Weighted clusters for the transverse-field Ising ferromagnet on the bond-decorated square-octagon lattice, J = (−1, −1), h = 2.5

Spins 1/2 with Pauli matrices X, Y, Z sit on the infinite square-octagon lattice with an extra site on every bond. Its 2D cell has ten sites (A1 to A4, B1 to B4, C1, C2), and C1(0,1) is C1 shifted by (0,1) cells. Each cell's twelve bonds form two symmetry classes:
class 1, J₁ = −1: A1–B1, A1–B2, A2–B1, A2–B3, A3–B3, A3–B4, A4–B2, A4–B4 (making octagons)
class 2, J₂ = −1: A1–C1, A2–C2, A3–C1(0,1), A4–C2(1,0) (making three-site paths)
H = Σ J ZᵢZⱼ − h Σ Xᵢ counts each bond once, with h = 2.5. Bound the ground-state energy per site, e.

Bounds are rounded outwards (lower ones down, upper ones up). Gaps and percentages come from the printed numbers.

Let z₁, z₂ be the means of ⟨ZZ⟩ over each class and x(A), x(B), x(C) those of ⟨X⟩ over each letter's sites. Then e = −0.8 z₁ − 0.4 z₂ − x(A) − x(B) − 0.5 x(C). A site's X term anticommutes with its half of its bonds, of norm 1.5 at an A site, 1 at a B site and 1 at a C site. Their squares add, so e ≥ −(2/5)√(2.5² + 1.5²) − (2/5)√(2.5² + 1²) − (1/5)√(2.5² + 1²) ≥ −2.7818.

Any state bounds e from above. These repeat a unit along the given cell vectors, perhaps with commuting or disjoint gates on top, so that interval arithmetic can evaluate them on the infinite lattice.
optimized unit | repeated by | e ≤
ten unentangled spins | (1,0) (0,1) | −2.5 + 10⁻⁶
ten spins with 12 commuting gates exp(−iθSᶻSᶻ), one a bond, in local axes | (1,0) (0,1) | −2.6160
one 11-site and one 9-site cluster | (1,0) (0,2) | −2.6014
one 11-site and one 9-site cluster joined by four 4-site gates | (1,0) (0,2) | −2.6218

For Anderson's cluster bound, spread one cell's total couplings, −8 for z₁, −4 for z₂, −10 for x(A), −10 for x(B) and −5 for x(C), over the matching terms in a cluster, to make an operator W. Averaged over its symmetry copies, ⟨W⟩ = 10e in the ground state, so e ≥ λ/10 for its lowest eigenvalue λ. The weights can be tuned, and other terms added with weights that cancel over equivalent places, since neither changes that average. These are six of 47 clusters tried with tuned weights, each the best trade-off of bound and simplicity in its size range, except III, picked as a weaker contrast:
I, a class-1 bond with its three neighbours: A1, B1, B2, C1, A2
II, A1 with its three neighbours and three further sites: A1, C1, A3(0,−1), B1, B2, A2, A4
III, C1 with its two neighbours and four further sites: C1, A1, A3(0,−1), B1, B2, B3(0,−1), B4(0,−1)
IV, B1 with its two neighbours and six further sites: B1, A1, A2, B2, B3, C1, C2, A3(0,−1), A4(−1,0)
V, C1 with its two neighbours and eight further sites: C1, A1, A3(0,−1), B1, B2, B3(0,−1), B4(0,−1), A2, A4, A2(0,−1), A4(0,−1)
VI, B1 with its two neighbours and ten further sites: B1, A1, A2, B2, B3, C1, C2, A3, A4, A3(0,−1), A4(−1,0), B2(−1,0), B3(0,−1)

The table has certified lower bounds on e, with the number of free weights in brackets. The gap is from a row's best bound to the best trial state's energy, relative to that energy's magnitude, 2.6218.
cluster | sites | bonds by class | equal weights | tuned weights | added pair terms | added three-site terms | gap | seconds
I | 5 | 3+1 | −2.6895 | −2.6427 (4) | −2.6417 (11) | −2.6416 (24) | 0.76% | 0.1
II | 7 | 4+2 | −2.6644 | −2.6267 (4) | −2.6265 (8) | −2.6265 (12) | 0.18% | 0.3
III | 7 | 4+2 | −2.6518 | none free | none free | none free | 1.1% | 0.1
IV | 9 | 4+4 | −2.6813 | −2.6268 (4) | −2.6243 (14) | −2.6243 (43) | 0.095% | 0.8
V | 11 | 8+2 | −2.6615 | −2.6246 (2) | −2.6244 (4) | −2.6244 (6) | 0.099% | 1
VI | 13 | 8+4 | −2.6603 | −2.6243 (8) | −2.6231 (46) | not run | 0.050% | 27
On VI, tuned weights close 94% of the gap from −2.6603 and added pair terms 3.1%. The 5 sites of I beat the 7 of III by 0.0102.

Number the sites of II from 1 to 7. Each row's terms share its weight evenly.
for | terms | equal weight | mean in a ground state of that W | tuned weight
z₁ | 1–4, 1–5 | −4 | 0.286 | −5.9
z₁ | 4–6, 5–7 | −4 | 0.277 | −2.1
z₂ | 1–2 | −2 | 0.286 | −3
z₂ | 2–3 | −2 | 0.277 | −1
x(A) | 1 | −2.5 | 0.878 | −9.7
x(A) | 3 | −2.5 | 0.958 | −0.1
x(A) | 6, 7 | −5 | 0.958 | −0.2
x(B) | 4, 5 | −10 | 0.926 | −10
x(C) | 2 | −5 | 0.926 | −5
Equal weights let x(A) be 0.878 on site 1 but 0.958 on the equivalent site 3. Tuning gives these two terms the weights −9.7 and −0.10, and both means become 0.931 in a mixture of the tuned W's lowest states. With these rounded weights, interval Cholesky factorization proves W ≥ −26.2668, so e ≥ −2.6267.

The best lower bound is the table's entry for VI with added pair terms, whose certificate isn't printed. So −2.6231 ≤ e ≤ −2.6218. Quantum Monte Carlo on 1000 sites at temperature 1/10 gives an uncertified −2.6221 ± 0.0007.

Retuning cluster V, without added terms, at other values of h gives these bounds, beside some of its uncertified means:
h | e ≥ | x(A) | x(B) | x(C)
1 | −1.4223 | 0.40 | 0.50 | 0.51
1.5 | −1.7331 | 0.74 | 0.80 | 0.80
2 | −2.1604 | 0.89 | 0.92 | 0.92
3 | −3.1025 | 0.96 | 0.97 | 0.97
3.5 | −3.5872 | 0.97 | 0.98 | 0.98
4.5 | −4.5674 | 0.98 | 0.99 | 0.99
Used as a trial state at another h, the original ground state has energy e + (−0.4 x(A) − 0.4 x(B) − 0.2 x(C))(h − 2.5), which can't be below that row's bound. Since e ≤ −2.6218, h = 3 gives 0.4 x(A) + 0.4 x(B) + 0.2 x(C) ≤ (−3.1025 + 2.6218)/(−0.5) ≤ 0.962 and h = 2 gives 0.4 x(A) + 0.4 x(B) + 0.2 x(C) ≥ (−2.1604 + 2.6218)/0.5 ≥ 0.922.